Lehmann's and Ritz's bounds from two functions for a quadratic-plus-sextic potential in four dimensions

(a) A particle in four dimensions has H = −∇² + V with V = r⁶/5 + 4r² (ħ²/2m = 1). E₀ < E₁ < … are its levels with angular momentum ℓ = 1. Enclose E₀ and E₁ with 2 × 2 matrices.
(b) As in (a), with ℓ = 2.

Bounds, including those on roots, are rounded outwards (lower ones down, upper ones up). Percentage gaps come from the rounded numbers as printed.

(a) Writing ψ = rYf(r), with Y a spherical harmonic, makes f a radial function in 6 dimensions, with ∇²f = f″ + 5f′/r and weight r⁵.

The harmonic potential V₀ = 9r² has levels eₙ = 3(4n + 6). Since
  V − V₀ + 29/3 = r⁶/5 − 5r² + 29/3 = (r² − 3)²(r²/5 + 3/5) + (3/5)(r² − 8/3)² ≥ 0
min–max gives E₂ ≥ 42 − 29/3 = 97/3.

Put K = H − 97/3, and take χ₁ = φ = e^(−3r²/2) and χ₂ = r²φ. Then Kχ₁ = (r⁶/5 − 5r² − 43/3)φ and Kχ₂ = (r⁸/5 − 5r⁴ − 7r²/3 − 12)φ. Averaging over the normalized φ², ⟨rⁿ⁺²⟩/⟨rⁿ⟩ = (n + 6)/6, so ⟨r²⟩ = 1, ⟨r⁴⟩ = 4/3, ⟨r⁶⟩ = 20/9, ⟨r⁸⟩ = 40/9, ⟨r¹⁰⟩ = 280/27, ⟨r¹²⟩ = 2240/81, ⟨r¹⁴⟩ = 2240/27 and ⟨r¹⁶⟩ = 22400/81. Then
  A₁₁ = (χ₁, Kχ₁) = ⟨r⁶/5 − 5r² − 43/3⟩ = 4/9 − 5 − 43/3 = −170/9
  A₁₂ = (χ₁, Kχ₂) = ⟨r⁸/5 − 5r⁴ − 7r²/3 − 12⟩ = 8/9 − 20/3 − 7/3 − 12 = −181/9
  A₂₂ = (χ₂, Kχ₂) = ⟨r¹⁰/5 − 5r⁶ − 7r⁴/3 − 12r²⟩ = 56/27 − 100/9 − 28/9 − 12 = −652/27
  B₁₁ = (Kχ₁, Kχ₁) = ⟨r¹²/25 − 2r⁸ − 86r⁶/15 + 25r⁴ + 430r²/3 + 1849/9⟩ = 448/405 − 80/9 − 344/27 + 100/3 + 430/3 + 1849/9 = 146443/405
  B₁₂ = (Kχ₁, Kχ₂) = ⟨r¹⁴/25 − 2r¹⁰ − 10r⁸/3 + 113r⁶/5 + 250r⁴/3 + 841r²/9 + 172⟩ = 448/135 − 560/27 − 400/27 + 452/9 + 1000/9 + 841/9 + 172 = 53263/135
  B₂₂ = (Kχ₂, Kχ₂) = ⟨r¹⁶/25 − 2r¹² − 14r¹⁰/15 + 101r⁸/5 + 70r⁶/3 + 1129r⁴/9 + 56r² + 144⟩ = 896/81 − 4480/81 − 784/81 + 808/9 + 1400/27 + 4516/27 + 56 + 144 = 12284/27
and the overlaps are S = [[1, 1], [1, 4/3]]. A is negative definite, with determinant 12557/243.

Write E = 97/3 − s. Ritz's det(A + sS) = 0 is 81s² − 2214s + 12557 = 0, with roots of at least 19.3016 and 8.0316. Lehmann's det(B + sA) = 0 is 2825325s² − 79612910s + 483687553 = 0, with roots of at most 19.3148 and 8.8636. The latter is Ritz's method for 1/K on the vectors Kχ, and gives lower bounds on E₀ and E₁, since K has no third negative level.

So 13.0185 ≤ E₀ ≤ 13.0318 and 23.4697 ≤ E₁ ≤ 24.3018, gaps of 0.12% and 7.7% of the numerical spacing. The uncertified numerical values are 13.02489 and 23.88414.

(b) Writing ψ = r²Yf(r), with Y a spherical harmonic, makes f a radial function in 8 dimensions, with ∇²f = f″ + 7f′/r and weight r⁷.

The harmonic potential V₀ = 9r² has levels eₙ = 3(4n + 8). Since
  V − V₀ + 29/3 = r⁶/5 − 5r² + 29/3 = (r² − 3)²(r²/5 + 3/5) + (3/5)(r² − 8/3)² ≥ 0
min–max gives E₂ ≥ 48 − 29/3 = 115/3.

Put K = H − 115/3, and take χ₁ = φ = e^(−3r²/2) and χ₂ = r²φ. Then Kχ₁ = (r⁶/5 − 5r² − 43/3)φ and Kχ₂ = (r⁸/5 − 5r⁴ − 7r²/3 − 16)φ. Averaging over the normalized φ², ⟨rⁿ⁺²⟩/⟨rⁿ⟩ = (n + 8)/6, so ⟨r²⟩ = 4/3, ⟨r⁴⟩ = 20/9, ⟨r⁶⟩ = 40/9, ⟨r⁸⟩ = 280/27, ⟨r¹⁰⟩ = 2240/81, ⟨r¹²⟩ = 2240/27, ⟨r¹⁴⟩ = 22400/81 and ⟨r¹⁶⟩ = 246400/243. Then
  A₁₁ = (χ₁, Kχ₁) = ⟨r⁶/5 − 5r² − 43/3⟩ = 8/9 − 20/3 − 43/3 = −181/9
  A₁₂ = (χ₁, Kχ₂) = ⟨r⁸/5 − 5r⁴ − 7r²/3 − 16⟩ = 56/27 − 100/9 − 28/9 − 16 = −760/27
  A₂₂ = (χ₂, Kχ₂) = ⟨r¹⁰/5 − 5r⁶ − 7r⁴/3 − 16r²⟩ = 448/81 − 200/9 − 140/27 − 64/3 = −3500/81
  B₁₁ = (Kχ₁, Kχ₁) = ⟨r¹²/25 − 2r⁸ − 86r⁶/15 + 25r⁴ + 430r²/3 + 1849/9⟩ = 448/135 − 560/27 − 688/27 + 500/9 + 1720/9 + 1849/9 = 55243/135
  B₁₂ = (Kχ₁, Kχ₂) = ⟨r¹⁴/25 − 2r¹⁰ − 10r⁸/3 + 109r⁶/5 + 250r⁴/3 + 1021r²/9 + 688/3⟩ = 896/81 − 4480/81 − 2800/81 + 872/9 + 5000/27 + 4084/27 + 688/3 = 15764/27
  B₂₂ = (Kχ₂, Kχ₂) = ⟨r¹⁶/25 − 2r¹² − 14r¹⁰/15 + 93r⁸/5 + 70r⁶/3 + 1489r⁴/9 + 224r²/3 + 256⟩ = 9856/243 − 4480/27 − 6272/243 + 1736/9 + 2800/27 + 29780/81 + 896/9 + 256 = 211076/243
and the overlaps are S = [[1, 4/3], [4/3, 20/9]]. A is negative definite, with determinant 55900/729.

Write E = 115/3 − s. Ritz's det(A + sS) = 0 is 81s² − 2340s + 13975 = 0, with roots of at least 20.453 and 8.435. Lehmann's det(B + sA) = 0 is 628875s² − 18716310s + 119451287 = 0, with roots of at most 20.493 and 9.269.

So 17.840 ≤ E₀ ≤ 17.881 and 29.064 ≤ E₁ ≤ 29.899, gaps of 0.35% and 7.1% of the numerical spacing. The uncertified numerical values are 17.8558 and 29.5858.